Jaynes–Cummings–Hubbard model on the square lattice with diagonals at filling 1

Each site of the infinite square lattice with diagonals (both diagonals of every square are bonds) holds any number of photons a, and one two-level atom with lowering operator σ, so that n = a†a + σ†σ counts excitations. A site has 4 side bonds and 4 diagonal bonds.
H = −Σ_side K_ij − Σ_diagonal K_ij + Σ u_i, with K_ij = a_i†a_j + h.c. and u = 20σ†σ − 40(a†σ + σ†a).
Bound e, the lowest energy per site at mean density ⟨n⟩ = 1.

Bounds and percentage ranges are rounded outwards (lower ends down, upper ends up), and the tail's coefficients down. Gaps and other percentages come from the printed numbers.

Anderson's bound writes H as a sum of overlapping cluster Hamiltonians h, each at least its lowest level. A chemical potential handles the density: replacing u by v = u + 30n shifts e by 30. Each h conserves N = Σ n, so small N can be diagonalized (levels at or near the minimum are rounded down, to certified floors). For the tail of large N, h is bounded by a sum of one-site floors, since ±K_ij ≤ n_i + n_j, and a tangent to the lower polariton, 10 − √(100 + 1600n), gives u ≥ −2601/122 − (800/61)n.
A side bond has h = −K₁₂ + (1/8)(v₁ + v₂). On |σ, σ⟩, |a, σ⟩, |a, a⟩, |aσ, 0⟩, |a², 0⟩ (symmetrized) it is [25/2, −5√2, 0, 0, 0; −5√2, 10, −5√2, −1, 0; 0, −5√2, 15/2, 0, −2; 0, −1, 0, 10, −5√2; 0, 0, −2, −5√2, 15/2]. For N = 0…3 the lowest levels are 0, −0.797, −1.0701, −0.547. For whole n the floor is (271/244)n − 2.665 ≥ 1.1n − 2.665 on each end, so h ≥ 1.1N − 5.33, which is at least −0.93 from N = 4 on.
A diagonal bond has the same h as a side bond.
So e ≥ −30 + 2 × (−1.0701) + 2 × (−1.0701) ≥ −34.281.

Trial states bound e from above. The best Gutzwiller product of one-site states that was found has probabilities P(0), P(1), … ≈ 0.186, 0.644, 0.155, 0.014, 0.001, <0.001, … with |⟨a⟩| = 0.76 and |⟨σ⟩| = 0.39. From its unrounded amplitudes, on-site energy −28.316 and hopping −4.615 give e ≤ −32.931. Products of clusters of 2 sites, holding 1/4 of the diagonal bonds, give −32.938. Those of 3 sites, holding 1/3 of the side bonds and 1/6 of the diagonal bonds, give −32.947.

In the table, a cluster's bonds first have equal weights within a class, each with its share of its ends. Then each u, n and bond gets its own weight. The chemical potential is optimized for every entry. Sectors up to the listed N are certified one by one, on symmetric states, which hold the lowest level by Perron–Frobenius. A 4-clique is four mutually bonded sites, and also counts as two triangles on one bond. Gaps from the reweighted bounds to −32.947 are relative to T = 4.61, the size of the hopping energy in the cluster product.
clusters | sites | N ≤ | states in the largest sector | e ≥ (equal) | e ≥ (reweighted) | gap | seconds
bonds | 2, 2 | 18 | 37 | −34.281 | −34.281 | 29% | 0.1
pairs of adjacent bonds of one class | 3, 3 | 10 | 211 | −33.833 | −33.797 | 18% | 0.6
triangles | 3 | 10 | 211 | −33.799 | −33.791 | 18% | 0.3
4-cliques | 4 | 10 | 398 | −33.571 | −33.571 | 14% | 0.2
two triangles on one bond | 4, 4, 4 | 17 | 6886 | −33.575 | −33.556 | 13% | 11

Once averaged over the lattice's symmetries, a state has the same ⟨n⟩, ⟨u⟩ and ⟨K⟩ throughout each class, and reweighting exploits that. The optimum of the equally weighted two triangles on one bond has these uncertified averages (leaving out a cluster whose bonds' best weights are nearly 0, where any missing share lies):
part | averages | its best share of the class's u or K
α: 2 sites of degree 2 | ⟨n⟩ = 1.00, ⟨u⟩ = −29.11 | 0.16
β: 1 site of degree 3 | ⟨n⟩ = 1.00, ⟨u⟩ = −28.91 | 0.10
γ: 1 site of degree 3 | ⟨n⟩ = 1.00, ⟨u⟩ = −28.88 | 0.33
2 side bonds α–β | ⟨K⟩ = 1.13 | 0.09
2 diagonal bonds α–γ | ⟨K⟩ = 1.16 | 0.72
1 side bond β–γ | ⟨K⟩ = 1.14 | 0.38
δ: 4 sites of degree 3 | ⟨n⟩ = 1.00, ⟨u⟩ = −28.95 | 0.40
4 side bonds δ–δ | ⟨K⟩ = 1.14 | 0.52
2 diagonal bonds δ–δ | ⟨K⟩ = 1.17 | 0.28
After reweighting, ⟨u⟩ = −28.94 on sites, ⟨K⟩ = 1.15 on side bonds and ⟨K⟩ = 1.16 on diagonal bonds. Leaving the weights of n, of u or of the bonds unoptimized gives −33.573, −33.574 or −33.571. With all weights free, also making equivalent sites agree on every P(n) up to n = 4 gives −33.554. Thus −33.554 ≤ e ≤ −32.947, and the Gutzwiller bound is too high by 0.34% to 14% of T.

With the hopping scaled by s, using reweighted 4-cliques:
s | e ≥ | Gutzwiller e ≤
1/4 | −31.345 | −31.231
1/2 | −31.757 | −31.256
3/4 | −32.522 | −31.890
5/4 | −34.793 | −34.159
3/2 | −36.120 | −35.492
2 | −38.957 | −38.349
As e is concave in s, the true hopping energy at s = 1 is at least (−38.957 + 32.947)/1 = −6.01 and at most (−32.947 + 31.757)/0.5 = −2.38.